29 particles with the Riesz repulsion 1/r² in a periodic 3D cell

29 identical classical particles lie in a periodic cell of volume 29, which is a 1 : 1 : √2 box. They and their images interact by v(r) = 1/r², in a uniform neutralizing background. Enclose e₀, the least value of the energy per particle e.

Bounds are rounded outwards (lower ones down, upper ones up). Gaps come from the printed bounds.

The edges are 2.737, 2.737, 3.871, and the wave exp(2πik·x) with indices (n₁ n₂ n₃) has k² = q/14.984, where q = 2n₁² + 2n₂² + n₃². Take Ewald's split v = s + w with s = ∫ exp(−τr²) dτ over τ > π, and let a hat denote the Fourier transform. Then e = b + ½ Σ s(r) + ½ Σ m ŵ(k). The first sum is over a particle's partners and images, averaged over particles, and the second over k ≠ 0, with m = |Σ exp(2πik·x)|²/841. The constant is b = [−ŝ(0) − w(0)]/2 = −4.7124. Both sums are nonnegative, so e₀ ≥ −4.713.

A Bravais lattice fits if its reciprocal basis has integer indices with determinant ±29. The best found are:
basis | q | first three r (partners) | ½ Σ s | ½ Σ m ŵ | e, at most
(2 2 1) (1 0 4) (1 −3 0) | 17, 18, 20 | 1.038 (2), 1.109 (2), 1.113 (2) | 0.095 | 0.085 | −4.532
(2 −1 2) (1 2 −3) (0 3 1) | 14, 19, 19 | 1.012 (2), 1.055 (2), 1.109 (2) | 0.108 | 0.099 | −4.505
(2 1 2) (0 2 −3) (1 −1 −4) | 14, 17, 20 | 1.021 (2), 1.043 (2), 1.109 (2) | 0.109 | 0.101 | −4.502
(1 2 2) (2 −1 −3) (0 2 −3) | 14, 19, 17 | 1.012 (2), 1.021 (2), 1.152 (2) | 0.111 | 0.102 | −4.499
None of 304 numerical descents beats the first.

Following Delsarte and Yudin, move a function g(x) = Σ g_k cos(2πk·x)/29 from the first sum to the second. Both stay nonnegative if g lies below s summed over images and g_k ≥ −ŵ(k), and the bound rises by [g₀ − g(0)]/2. Linear programs find g, and Taylor bounds on boxes prove the inequality. Gaps are relative to the 0.180 between b and the upper bound. Unused waves have g_k = 0, so their ½ Σ m ŵ is dropped, which is listed for the best trial on the same scale. The relaxed (dual) optimum can give an unused wave an impossible m ≤ −0.002, and the first with k² < 5.5 is named.
q up to | waves | lower bound | gap | dropped | violated | seconds
5 | 28 | −4.693 | 89% | 47% | m(1 0 2) = −0.29 | 0.2
10 | 66 | −4.647 | 64% | 47% | m(1 0 3) = −0.11 | 0.3
18 | 156 | −4.623 | 51% | 25% | m(2 2 3) = −0.060 | 0.4
36 | 480 | −4.547 | 8.3% | 0.12% | m(3 3 1) = −0.064 | 0.9
54 | 854 | −4.546 | 7.8% | under 0.1% | m(3 3 5) = −0.076 | 3.2
73 | 1296 | −4.546 | 7.8% | under 0.1% | m(6 1 0) = −0.015 | 5.5
So −4.546 ≤ e₀ ≤ −4.532.

Some waves of the best certificate, with m averaged over those related by symmetry (uncertified; 0 means zero within the solvers' tolerance):
indices | number | q | k | ŵ | ŵ + g_k | m, relaxed | m, trial
(0 0 1) | 2 | 1 | 0.258 | 6.29 | 6.49 | 0 | 0
(1 0 0) | 4 | 2 | 0.365 | 3.09 | 3.23 | 0 | 0
(1 0 1) | 8 | 3 | 0.447 | 1.84 | 1.92 | 0 | 0
(1 0 3) | 8 | 11 | 0.857 | 0.116 | 0.0822 | 0 | 0
(2 1 1) | 16 | 11 | 0.857 | 0.116 | 0.0781 | 0 | 0
(2 0 2) | 8 | 12 | 0.895 | 0.0874 | 0.0553 | 0 | 0
(1 1 3) | 8 | 13 | 0.931 | 0.0659 | 0.0312 | 0 | 0
(2 1 2) | 16 | 14 | 0.967 | 0.0500 | 0.017 | 0 | 0
(0 0 4) | 2 | 16 | 1.033 | 0.0292 | 0.0028 | 0 | 0
(2 2 0) | 4 | 16 | 1.033 | 0.0292 | 0.00011 | 0 | 0
(2 0 3) | 8 | 17 | 1.065 | 0.0224 | 0.00017 | 0 | 0
(2 2 1) | 8 | 17 | 1.065 | 0.0224 | 0 | 0.12 | 0.25
(1 0 4) | 8 | 18 | 1.096 | 0.0172 | 0 | 0.13 | 0.25
(3 0 0) | 4 | 18 | 1.096 | 0.0172 | 0.0012 | 0 | 0
(2 1 3) | 16 | 19 | 1.126 | 0.0133 | 0 | 0.22 | 0.25
(3 0 1) | 8 | 19 | 1.126 | 0.0133 | 0 | 0.13 | 0
(1 1 4) | 8 | 20 | 1.155 | 0.0103 | 0 | 0.14 | 0
(2 2 2) | 8 | 20 | 1.155 | 0.0103 | 0 | 0.18 | 0
(3 1 0) | 8 | 20 | 1.155 | 0.0103 | 0 | 0.23 | 0.25
(3 1 1) | 16 | 21 | 1.184 | 0.00797 | 0 | 0.053 | 0.13
(3 0 4) | 8 | 34 | 1.506 | 0.000333 | 0.0011 | 0 | 0.25
Over all waves, and from unrounded values, the trial's ½ Σ (ŵ + g_k) m is 20% of the gap, with 8% from (3 0 4), and its pairs' s − g is the rest.

The infinite fcc crystal has e = −4.537. That lies within the enclosure, so no frustration is proved.